N-representability conditions along a potential curve: starting from 6 electrons in 6 orbitals of pentalene with its C8–H14 bond stretched to 1.25 Å

We compare three geometries.
A. Pentalene (C₈H₆, SMILES C1=CC2=CC=CC2=C1, with its heavy atoms numbered from the left), with its C8–H14 bond stretched from 1.08 to 1.25 Å. Bond lengths in Å: C7–C8 1.35; C3–C7 1.46.
B. Pentalene, with its C8–H14 bond stretched from 1.08 to 1.80 Å. Bond lengths in Å: C7–C8 1.35; C3–C7 1.46.
C. Pentalene, with its C8–H14 bond stretched from 1.08 to 2.60 Å. Bond lengths in Å: C7–C8 1.35; C3–C7 1.46.

We keep 6 electrons in 6 localized RHF/6-31G orbitals, and freeze the other 48. Filled in the mean field: 1 = σ(C3–C7), 2 = π(C7–C8), 3 = σ(C8–H14). Empty: 4 = σ*(C8–H14), 5 = π*(C7–C8), 6 = σ*(C3–C7).

H = Σ h_pq E_pq + ½ Σ (pq|rs)(E_pq E_rs − δ_qr E_ps), where E_pq = a_p†a_q + b_p†b_q, and a and b annihilate up and down electrons. Our bounds are for this finite model, defined by these rounded integrals, with h_pq = h_qp, (pq|rs) = (qp|rs) = (rs|pq) and all others zero. Repulsion integrals under 15 were replaced by their mean field. All energies are in millihartree. H leaves out the nuclear repulsion and the frozen electrons' energy, which change with the geometry, so only the gaps can be compared between geometries. Each integral is given at A/B/C.
h11 = −2653/−2635/−2617, h22 = −2222/−2175/−2117, h33 = −2363/−1981/−1659, h44 = −1694/−1721/−1648, h55 = −1970/−1889/−1831, h66 = −1599/−1572/−1541, h13 = 47/87/100, h14 = 8/−12/−29, h16 = 199/192/184, h25 = −11/−35/−55, h34 = −232/−275/−332, h36 = −11/−25/−39, h46 = −66/−68/−45
(11|11) = 712/708/703, (11|22) = 385/388/388, (11|33) = 220/205/190, (11|44) = 227/220/218, (11|55) = 389/388/391, (11|66) = 649/647/644, (22|22) = 429/431/434, (22|33) = 335/297/260, (22|44) = 336/313/298, (22|55) = 444/445/447, (22|66) = 383/384/382, (33|33) = 636/507/411, (33|44) = 610/509/426, (33|55) = 382/333/285, (33|66) = 224/207/188, (44|44) = 632/548/471, (44|55) = 385/355/332, (44|66) = 229/220/215, (55|55) = 486/486/485, (55|66) = 391/389/389, (66|66) = 644/643/642
(12|12) = 21/22/22, (15|15) = 17/18/18, (16|16) = 154/153/151, (23|23) = 15/0/0, (25|25) = 127/128/129, (34|34) = 162/167/179, (35|35) = 25/18/0, (45|45) = 19/17/15, (56|56) = 17/17/17
(11|14) = 34/48/62, (11|25) = 100/99/98, (11|34) = 41/50/62, (11|36) = 17/22/27, (22|13) = 0/−16/−20, (22|16) = −69/−70/−69, (22|25) = 15/15/0, (22|34) = 75/88/104, (22|46) = 0/0/−19, (33|14) = −21/−26/−28, (33|16) = −30/−26/−22, (33|25) = −102/−80/−62, (33|36) = −23/−18/−16, (44|14) = −23/−28/−30, (44|16) = −30/−28/−26, (44|25) = −102/−88/−78, (44|34) = 0/0/20, (44|36) = −21/−19/−16, (55|13) = 0/−16/−22, (55|16) = −77/−76/−75, (55|34) = 97/110/125, (55|46) = 0/−17/−23, (66|14) = 30/42/55, (66|25) = 100/99/99, (66|34) = 42/50/61, (66|36) = 16/21/26
(12|15) = 18/18/18, (12|56) = −17/−17/−17, (13|34) = 0/−16/−22, (14|25) = 0/17/23, (15|56) = −16/−16/−16, (16|25) = −40/−40/−40, (16|46) = 0/18/22, (23|35) = −19/0/0, (23|45) = −15/0/0, (25|34) = −38/−41/−44, (34|46) = 0/0/−17, (35|45) = 20/17/0

We want one set of conditions that bounds the energy E of the lowest singlet well at all three geometries. Which are needed where? The variational 2-RDM (two-electron reduced density matrix) lower bound, or bootstrap, is a semidefinite program. Its unknowns are the one- and two-body moments (expectation values), and it minimizes ⟨H⟩ under conditions that the true state meets. The moments that it finds, the minimizer, need not be those of any state. They can be taken real, and averaged over spin rotations and the changes of orbitals' signs that leave H unchanged. We start with the sum rules ⟨N⟩ = 6, ⟨E_pq N⟩ = 6⟨E_pq⟩ and ⟨S²⟩ = 0, and with ⟨O†O⟩ ≥ 0 for every O that removes two electrons (the P condition), adds two (Q) or moves one (G). At each step we try further conditions, going on to larger ones, up to a limit, if none gains much. We shortlist them by their results, and from that list keep the cheapest that lowers the largest gap at least half as much as the best.

For orbital 1, say, α1 = a1†a1, β1 = b1†b1, α1′ = 1 − α1, n1 = E11, m1 = 2 − n1, S1 is its spin, and z1, s1 and d1 project on zero, single and double occupation. Numbers are computed in floating point unless they are called proved. Proved bounds are rounded outwards. Unproved energies and gains can be off by 1 in their last digit, as we round them so that they add up. Working uses the printed numbers, an expectation value given without working uses the unrounded moments, and a 0 may be a small number rounded.

The upper bounds come from trial states. Their main configurations are given as the number of electrons in each orbital, with their weights rounded down.
At A, the lowest singlet eigenvector is at −9067.530, with 222000 95.4%, 202020 2.3%, 220200 1.2%, 022002 0.49%, 211110 0.20%, 112011 0.15%.
At B, the lowest singlet eigenvector is at −8497.602, with 222000 91.7%, 220200 4.7%, 202020 2.2%, 022002 0.47%, 211110 0.24%, 200220 0.14%.
At C, the lowest singlet eigenvector is at −8047.945, with 222000 80.7%, 220200 15.3%, 202020 2.0%, 200220 0.43%, 022002 0.40%, 121200 0.19%.

Step 1. P, Q and G leave gaps of 2.279, 3.678 and 4.226.

We look at A. We show a few of the moments, rounded, in units of 10⁻⁴. We mostly pick ones that differ a lot from the trial state's, or that a test below depends on.
moment | meaning | trial state | minimizer
m1m3 | holes in σ(C3–C7) times holes in σ(C8–H14) | 4 | 121
m1n4 | holes in σ(C3–C7) times electrons in σ*(C8–H14) | 4 | 122
m2m3 | holes in π(C7–C8) times holes in σ(C8–H14) | 36 | 170
m3n4 | holes in σ(C8–H14) times electrons in σ*(C8–H14) | 528 | 584
m3n5 | holes in σ(C8–H14) times electrons in π*(C7–C8) | 44 | 182
E52² | a pair from π(C7–C8) to π*(C7–C8) | −3062 | −3145
E53² | a pair from σ(C8–H14) to π*(C7–C8) | −265 | −660
Against the trial state, the minimizer changes the terms of H that move no electrons by +3.77. Among the others, it saves most on moving a pair from π(C7–C8) to π*(C7–C8) (−1.06), then a pair from σ(C8–H14) to π*(C7–C8) (−0.99), then a pair from σ(C8–H14) to σ*(C8–H14) (−0.89).
With K = n4 + n5 + n6 electrons excited, ⟨K(K − 1)⟩/⟨K⟩ would be 1 for double excitations alone. It is 1.05 in the trial state and 1.67 in the minimizer, whose excitations come in larger bunches.

To find the numbered tests, we scan thousands of simple inequalities at the minimizer, and pick a few that it breaks, favouring short ones with a large estimated gain.

(1) An odd number of electrons in π(C7–C8), σ(C8–H14) and σ*(C8–H14) leaves a net spin. With Y = m2 − m3 + n4 − 1 and T = S2 + S3 + S4, Y + 2Tz is odd, so its square is at least 1, and averaging over rotations gives 3Y² + 4T² ≥ 3.
⟨Y²⟩ = ⟨1 − m2 + 3 m3 − n4 + 2 z2 + 2 z3 + 2 d4 − 2 m2m3 + 2 m2n4 − 2 m3n4⟩ = 10000 − 560 + 3(301) − 300 + 2(264) + 2(144) + 2(141) − 2(170) + 2(135) − 2(584) = 9903
⟨T²⟩ = ⟨¾ s2 + ¾ s3 + ¾ s4 + 2 S2·S3 + 2 S2·S4 + 2 S3·S4⟩ = ¾(33) + ¾(12) + ¾(18) + 2(−1) + 2(−1) + 2(−10) = 23.25
⟨3Y² + 4T² − 3⟩ = 3(9903) + 4(23.25) − 30000 = −198, which is impossible. The trial state gives 51.

We look at B.
moment | meaning | trial state | minimizer
d5 | π*(C7–C8) doubly occupied | 247 | 272
m2m3 | holes in π(C7–C8) times holes in σ(C8–H14) | 84 | 565
m3n5 | holes in σ(C8–H14) times electrons in π*(C7–C8) | 89 | 573
E41E52 | electrons from σ(C3–C7) to σ*(C8–H14) and from π(C7–C8) to π*(C7–C8) | −339 | −1000
E52E43 | electrons from π(C7–C8) to π*(C7–C8) and from σ(C8–H14) to σ*(C8–H14) | 987 | 1212
Against the trial state, the minimizer changes the terms of H that move no electrons by +5.78. Among the others, it saves most on moving two electrons from σ(C3–C7) and π(C7–C8) to σ*(C8–H14) and π*(C7–C8) (−2.25), then two electrons from π(C7–C8) and σ(C8–H14) to σ*(C8–H14) and π*(C7–C8) (−1.84), then a pair from σ(C3–C7) to σ*(C3–C7) (−1.79).
⟨K(K − 1)⟩/⟨K⟩ is 1.89, against 1.09 in the trial state.

(2) An odd number of electrons in π(C7–C8), σ(C8–H14) and σ*(C8–H14) leaves a net spin. With Y = m2 − m3 + n4 − 1 and T = S2 + S3 + S4 + 2 S5, Y + 2Tz is odd, so 3Y² + 4T² ≥ 3.
⟨Y²⟩ = ⟨1 − m2 + 3 m3 − n4 + 2 z2 + 2 z3 + 2 d4 − 2 m2m3 + 2 m2n4 − 2 m3n4⟩ = 10000 − 596 + 3(1059) − 1062 + 2(261) + 2(518) + 2(513) − 2(565) + 2(510) − 2(2085) = 9823
⟨T²⟩ = ⟨¾ s2 + ¾ s3 + ¾ s4 + 3 s5 + 2 S2·S3 + 2 S2·S4 + 4 S2·S5 + 2 S3·S4 + 4 S3·S5 + 4 S4·S5⟩ = ¾(74) + ¾(24) + ¾(35) + 3(51) + 2(−2) + 2(−11) + 4(−45) + 2(−15) + 4(3) + 4(5) ≈ 49
⟨3Y² + 4T² − 3⟩ = 3(9823) + 4(49) − 30000 = −335, which is impossible. The trial state gives 88. Mixing in 335/423 ≈ 79% of the trial state would repair it, so alone it can close at most that much of the gap.

We look at C.
moment | meaning | trial state | minimizer
d5 | π*(C7–C8) doubly occupied | 250 | 271
m2m3 | holes in π(C7–C8) times holes in σ(C8–H14) | 209 | 538
m3n5 | holes in σ(C8–H14) times electrons in π*(C7–C8) | 211 | 575
S2·S5 | spin correlation of π(C7–C8) and π*(C7–C8) | −33 | −67
E52E43 | electrons from π(C7–C8) to π*(C7–C8) and from σ(C8–H14) to σ*(C8–H14) | 817 | 1178
Against the trial state, the minimizer changes the terms of H that move no electrons by +6.42. Among the others, it saves most on moving two electrons from π(C7–C8) and σ(C8–H14) to σ*(C8–H14) and π*(C7–C8) (−3.18), then two electrons from σ(C3–C7) and π(C7–C8) to σ*(C8–H14) and π*(C7–C8) (−2.95), then a pair from σ(C3–C7) to σ*(C3–C7) (−1.60).
⟨K(K − 1)⟩/⟨K⟩ is 1.37, against 1.12 in the trial state.

(3) W = 3 S2·S5 − S4·S5 vanishes unless π*(C7–C8) has an unpaired electron. If only orbital 2 has one too, W ≥ −9/4, and if only 4 has, W ≥ −¼. If both have, W is ½ in the quartet and −½ ± ½√13 in the doublets. So, rounding down, W ≥ −(19/8) s5.
⟨(19/8) s5 + 3 S2·S5 − S4·S5⟩ = (19/8)(75) + 3(−67) − 27 ≈ −50, which is impossible. The trial state gives 5.9.

(4) The spin of π(C7–C8) can couple to π*(C7–C8) only while that holds one electron, and S2·S5 is −¾ in a singlet and ¼ in a triplet. So S2·S5 ≥ −¾ s5.
⟨¾ s5 + S2·S5⟩ = ¾(75) + (−67) = −10.75, which is impossible. The trial state gives 0.3.

Erdahl's T1 condition is ⟨O†O + OO†⟩ ≥ 0 for any sum O of products of three annihilators. The three-body terms cancel. T2 is like T1, but for products of a creator followed by two annihilators. Three sets in braces give the orbitals for each of O's three factors. Doublet or quartet limits O to that spin. We can ask that a few orbitals have a positive reduced density matrix, with only the electron numbers and spins that the other orbitals can complete. Its higher moments are new unknowns, shared with any other condition on those orbitals.
A condition's cost is its number of Lagrange multipliers: one for an equation or inequality, and r(r + 1)/2 for each spin block with r rows, which makes 2034 for P, Q and G. Its gain is the rise in the bound when we add it and solve again.
To search for good orbitals for a type of condition, we estimate the gains of many choices at one geometry, solve with up to three of the most promising, and list the best at that geometry. Other candidates may just take the orbitals of a numbered test. In all we solve with 21 conditions, and list 11.
condition | cost | gain at A | gain at B | gain at C | largest gap
(2) alone | 1 | 0.059 | 0.100 | 0.096 | 4.130
(4) for every choice of orbitals | 30 | 0.017 | 0.027 | 0.074 | 4.152
(1) for every choice of orbitals | 60 | 0.055 | 0.111 | 0.131 | 4.095
density matrix of {2,3,4} | 105 | 0.750 | 0.713 | 0.257 | 3.969
density matrix of {2,4,5} | 105 | 0.644 | 0.580 | 0.289 | 3.937
quartet T2 on {2,3,4,5,6}†{2,4}{3,4} | 120 | 0.893 | 0.652 | 0.249 | 3.977
(3) for every choice of orbitals | 120 | 0.024 | 0.024 | 0.072 | 4.154
doublet T1 on {1,3}{1,3,6}{3,4,6} | 136 | 0.085 | 0.614 | 0.732 | 3.494
T1 on {1,3}{1,3,6}{3,4,6} | 146 | 0.100 | 0.628 | 0.754 | 3.472
T2 on {2,5}†{3,4}{1,3,4} | 157 | 0.681 | 1.062 | 0.713 | 3.513
quartet T2 on {1,2,4,5,6}†{2,4,5}{3,4,5} | 465 | 0.974 | 1.089 | 0.575 | 3.651
We keep doublet T1 on {1,3}{1,3,6}{3,4,6}, and the gaps become 2.194, 3.064 and 3.494.

Step 2. The largest gap is at C.
moment | meaning | trial state | minimizer
m2m3 | holes in π(C7–C8) times holes in σ(C8–H14) | 209 | 429
m2n6 | holes in π(C7–C8) times electrons in σ*(C3–C7) | 22 | 215
n5n6 | electrons in π*(C7–C8) times electrons in σ*(C3–C7) | 22 | 202
S4·S5 | spin correlation of σ*(C8–H14) and π*(C7–C8) | 1 | 32
E52E43 | electrons from π(C7–C8) to π*(C7–C8) and from σ(C8–H14) to σ*(C8–H14) | 817 | 1148
⟨K(K − 1)⟩/⟨K⟩ is 1.33, against 1.12 in the trial state.

(5) This tests the spins and occupations of π(C7–C8), σ(C8–H14) and σ*(C8–H14) with the T2 operators u = a2†a3a4 and v = b2†a3b4, writing (u,v) for ⟨u†v + vu†⟩.
(u,u) = ⟨α2′α3α4 + α2α3′α4′⟩ = ⟨½ m3 − ¼ m2m3 + ¼ m2n4 − ¼ m3n4 − ⅓ S2·S3 − ⅓ S2·S4 + ⅓ S3·S4⟩ = ½(3313) − ¼(429) + ¼(339) − ¼(6564) − ⅓(10) − ⅓(−42) + ⅓(−16) ≈ −1.7, which is already impossible
(v,v) = ⟨β2′α3β4 + β2α3′β4′⟩ = ⟨½ m3 − ¼ m2m3 + ¼ m2n4 − ¼ m3n4 + ⅓ S2·S3 − ⅓ S2·S4 − ⅓ S3·S4⟩ = ½(3313) − ¼(429) + ¼(339) − ¼(6564) + ⅓(10) − ⅓(−42) − ⅓(−16) ≈ 15.7
(u,v) = ⟨a2†b4†b2a4⟩ = ⟨−⅔ S2·S4⟩ = −⅔(−42) = 28
For O = u − v, (O,O) = −1.7 + 15.7 − 2(28) = −42, which is impossible. The trial state gives 35.

(6) The spin of σ*(C8–H14) can couple to π*(C7–C8) only while that holds one electron. So S4·S5 ≤ ¼ s5.
⟨¼ s5 − S4·S5⟩ = ¼(61) − 32 = −16.75, which is impossible. The trial state gives 10.4.

We solve with 12 conditions, and list 7.
condition | cost | gain at A | gain at B | gain at C | largest gap
(5) with any coefficients | 3 | 0.037 | 0.052 | 0.111 | 3.383
(6) for every choice of orbitals | 30 | 0.001 | 0.003 | 0.035 | 3.459
quartet T2 on {1,3,4,5,6}†{2,5}{4,5} | 120 | 0.279 | 0.472 | 0.346 | 3.148
T2 on {2,5}†{1,4}{3,4} | 126 | 0.627 | 0.703 | 0.460 | 3.034
T2 on {2,3}†{2,3}{4,5,6} | 378 | 0.685 | 0.391 | 0.304 | 3.190
doublet T1 on {2,5}{1,3,4}{1,3,4,6} | 465 | 1.118 | 1.477 | 1.546 | 1.948
T1 on {2,5}{1,3,4}{3,4,6} | 484 | 0.936 | 1.286 | 1.376 | 2.118
We keep doublet T1 on {2,5}{1,3,4}{1,3,4,6}, and the gaps become 1.076, 1.587 and 1.948.

Step 3. The largest gap is at C.
moment | meaning | trial state | minimizer
m2m3 | holes in π(C7–C8) times holes in σ(C8–H14) | 209 | 101
m2n4 | holes in π(C7–C8) times electrons in σ*(C8–H14) | 217 | 116
m2n5 | holes in π(C7–C8) times electrons in π*(C7–C8) | 1039 | 1090
E54² | a pair from σ*(C8–H14) to π*(C7–C8) | −52 | −239
E52E43 | electrons from π(C7–C8) to π*(C7–C8) and from σ(C8–H14) to σ*(C8–H14) | 817 | 987

T2′ extends T2 by letting each of its two squares add its own single annihilators, on any of the same orbitals, to O.
(7) This tests the amplitude for moving a pair from σ*(C8–H14) to π*(C7–C8) with the T2′ operators u = n5a4, v = m2a4 and w = E45a5.
(u,u) = ⟨n5 + 2 d5⟩ = 575 + 2(259) = 1093
(v,v) = ⟨m2 + 2 z2⟩ = 579 + 2(257) = 1093
(w,w) = ⟨½ n4 + d5 − ½ n4n5⟩ = ½(3313) + 259 − ½(135) = 1848
(u,v) = ⟨m2n5⟩ = 1090
(u,w) = ⟨−E54²⟩ = 239
(v,w) = 0
For O = 11u − 11v − w, (O,O) = 121(1093) + 121(1093) + 1848 − 242(1090) − 22(239) + 22(0) = −2684, which is impossible. The trial state gives 1130.

(8) This tests the amplitude for moving a pair from σ*(C8–H14) to π*(C7–C8) with the T2 operators u = b4†a2a5 and v = b5†a2a4.
(u,u) = ⟨α2β4′α5 + α2′β4α5′⟩ = ⟨½ n5 + ¼ m2n4 − ¼ m2n5 − ¼ n4n5 + ⅓ S2·S4 + ⅓ S2·S5 + ⅓ S4·S5⟩ = ½(575) + ¼(116) − ¼(1090) − ¼(135) + ⅓(−6) + ⅓(−44) + ⅓(4) ≈ −5.1, which is already impossible
(v,v) = ⟨α2α4β5′ + α2′α4′β5⟩ = ⟨½ n4 − ¼ m2n4 + ¼ m2n5 − ¼ n4n5 + ⅓ S2·S4 + ⅓ S2·S5 + ⅓ S4·S5⟩ = ½(3313) − ¼(116) + ¼(1090) − ¼(135) + ⅓(−6) + ⅓(−44) + ⅓(4) ≈ 1851
(u,v) = ⟨−a5†b5†b4a4⟩ = ⟨−½ E54²⟩ = −½(−239) = 119.5
For O = 18u − v, (O,O) = 324(−5.1) + 1851 − 36(119.5) ≈ −4103, which is impossible. The trial state gives 1173.

Braces limit O to some orbitals.
We solve with 31 conditions, and list 12. From a long list like this one we also drop some at random, but never the best of all at that geometry.
condition | cost | gain at A | gain at B | gain at C | largest gap
T2 on {4,5}†{2}{4,5} | 46 | 0.038 | 0.036 | 0.089 | 1.859
(7) for every choice of orbitals | 120 | 0.001 | 0.011 | 0.058 | 1.890
(8) for every choice of orbitals | 120 | 0.000 | 0.000 | 0.085 | 1.863
T2 on {1,3,4,6}†{2,5}{2,5} | 146 | 0.141 | 0.128 | 0.150 | 1.798
density matrices of {2,3,5}, {2,4,5} and {3,4,5} | 315 | 0.259 | 0.215 | 0.126 | 1.822
T2′ on {5,6}†{1,2}{5,6} | 336 | 0.101 | 0.070 | 0.049 | 1.899
T2′ on {2,4,5} | 606 | 0.196 | 0.147 | 0.106 | 1.842
density matrix of {1,2,4,5} | 860 | 0.360 | 0.309 | 0.325 | 1.623
T1 on {1,3,4,5,6} | 875 | 0.259 | 0.270 | 0.425 | 1.523
quartet T2 on {1,2,3,4,5,6}†{1,4,5,6}{2,4,5,6} | 1830 | 0.486 | 0.447 | 0.458 | 1.490
doublet T1 | 2485 | 0.652 | 0.734 | 0.750 | 1.198
all of T1 | 2695 | 0.661 | 0.762 | 0.798 | 1.150
We keep T1 on {1,3,4,5,6}, and the gaps become 0.817, 1.317 and 1.523.

Step 4. The largest gap is at C.
moment | meaning | trial state | minimizer
m2m3 | holes in π(C7–C8) times holes in σ(C8–H14) | 209 | 76
m2n5 | holes in π(C7–C8) times electrons in π*(C7–C8) | 1039 | 1073
m3n5 | holes in σ(C8–H14) times electrons in π*(C7–C8) | 211 | 77
n5n6 | electrons in π*(C7–C8) times electrons in σ*(C3–C7) | 22 | 83
E52E43 | electrons from π(C7–C8) to π*(C7–C8) and from σ(C8–H14) to σ*(C8–H14) | 817 | 962

(9) This tests the amplitude for moving two electrons from π(C7–C8) and π*(C7–C8) to σ(C3–C7) and σ*(C3–C7) with the T2 operators u = b6†a2a5, v = b5†a1a5 and w = b5†a2a6.
(u,u) = ⟨α2α5β6′ + α2′α5′β6⟩ = ⟨½ n5 − ¼ m2n5 + ¼ m2n6 − ¼ n5n6 + ⅓ S2·S5 + ⅓ S2·S6 + ⅓ S5·S6⟩ = ½(568) − ¼(1073) + ¼(79) − ¼(83) + ⅓(−44) + ⅓(2) + ⅓(−3) = −0.25, which is already impossible
(v,v) = ⟨α1α5β5′ + α1′α5′β5⟩ = ⟨½ n5 − d5 + ⅔ S1·S5⟩ = ½(568) − 254 + ⅔(2) ≈ 31
(w,w) = ⟨α2β5′α6 + α2′β5α6′⟩ = ⟨½ n6 + ¼ m2n5 − ¼ m2n6 − ¼ n5n6 + ⅓ S2·S5 + ⅓ S2·S6 + ⅓ S5·S6⟩ = ½(147) + ¼(1073) − ¼(79) − ¼(83) + ⅓(−44) + ⅓(2) + ⅓(−3) ≈ 286
(u,v) = ⟨−a1†b6†b5a2⟩ = ⟨−⅓ E12E65 − ⅙ E62E15⟩ = −⅓(34) − ⅙(27) ≈ −15.8
(u,w) = ⟨−a6†b6†b5a5⟩ = ⟨−½ E65²⟩ = −½(−4) = 2
(v,w) = ⟨a2†a6†a5a1⟩ = ⟨⅙ E21E65 − ⅙ E61E25⟩ = ⅙(125) − ⅙(−173) ≈ 50
For O = 10u + 5v − w, (O,O) = 100(−0.25) + 25(31) + 286 + 100(−15.8) − 20(2) − 10(50) = −1084, which is impossible. The trial state gives 432.

(10) This tests the amplitude for moving two electrons from π(C7–C8) and π*(C7–C8) to σ(C3–C7) and σ*(C3–C7) with the T2′ operators u = n5a1, v = m2a1 and w = E65a2.
(u,u) = ⟨n5 + 2 d5⟩ = 568 + 2(254) = 1076
(v,v) = ⟨m2 + 2 z2⟩ = 567 + 2(253) = 1073
(w,w) = ⟨n5 − ½ m2n5 + ½ m2n6 − ½ n5n6 − 2 S5·S6⟩ = 568 − ½(1073) + ½(79) − ½(83) − 2(−3) = 35.5
(u,v) = ⟨m2n5⟩ = 1073
(u,w) = ⟨−½ E12E65⟩ = −½(34) = −17
(v,w) = ⟨½ E12E65⟩ = ½(34) = 17
For O = 2u − 2v + w, (O,O) = 4(1076) + 4(1073) + 35.5 − 8(1073) + 4(−17) − 4(17) = −88.5, which is impossible. The trial state gives 32.

We solve with 16 conditions, and list 10.
condition | cost | gain at A | gain at B | gain at C | largest gap
T2 on {5,6}†{1,2}{5,6} | 172 | 0.073 | 0.085 | 0.080 | 1.443
T2′ on {2,5,6}†{1,2}{2,5} | 480 | 0.057 | 0.071 | 0.074 | 1.449
T2 on {1,2,3,5,6}†{5}{1,2,5,6} | 750 | 0.094 | 0.118 | 0.108 | 1.415
T2 on {1,2,5,6}†{1,2}{1,5,6} | 1200 | 0.188 | 0.137 | 0.112 | 1.411
density matrices of {1,2,5,6} and {1,3,4,6} | 1720 | 0.415 | 0.581 | 0.481 | 1.042
quartet T2 on {1,3,4,5,6}†{1,4,5,6}{2,3,4,5,6} | 2485 | 0.331 | 0.364 | 0.312 | 1.211
all of T1 | 2695 | 0.402 | 0.492 | 0.373 | 1.150
quartet T2 on {1,2,4,5,6}†{1,3,4,5,6}{2,3,4,5,6} | 2850 | 0.341 | 0.423 | 0.326 | 1.197
T2′ on {1,2,5,6} | 2928 | 0.223 | 0.187 | 0.152 | 1.371
T2 on {1,2,6}†{1,2,5,6}{1,3,4,5,6} | 5274 | 0.203 | 0.185 | 0.177 | 1.346
We keep the density matrices of {1,2,5,6} and {1,3,4,6}, and the gaps become 0.402, 0.736 and 1.042.

In one more step we find no promising test that differs much from the earlier ones. We solve with 8 conditions, but the one that we would keep lowers the largest gap by only 7%. We stop without it.

The non-parallelity error, the largest gap less the smallest, has gone from 1.947 to 0.640. For comparison, P, Q and G would leave 0.415, 0.825 and 1.150 with all of T1 at a cost of 2695, or 0.046, 0.130 and 0.192 with all of T2′ at a cost of 30201.

For the conditions that we kept, the Lagrange multipliers write H as a constant plus terms with nonnegative expectation values (a sum-of-squares certificate, too long to print). Rounding them and the trial states, checking in exact arithmetic and rounding the result outwards proves −9067.933 ≤ E(A) ≤ −9067.530, −8498.338 ≤ E(B) ≤ −8497.601 and −8048.988 ≤ E(C) ≤ −8047.945.
Evaluating the certificate in the trial state shows where the remaining gap at C is, rounded so as to add up: 0.047 in P, 0.010 in Q, 0.625 in G, 0.199 in doublet T1 on {2,5}{1,3,4}{1,3,4,6}, 0.018 in T1 on {1,3,4,5,6} and 0.143 in the density matrices of {1,2,5,6} and {1,3,4,6}. The other condition has under 0.001.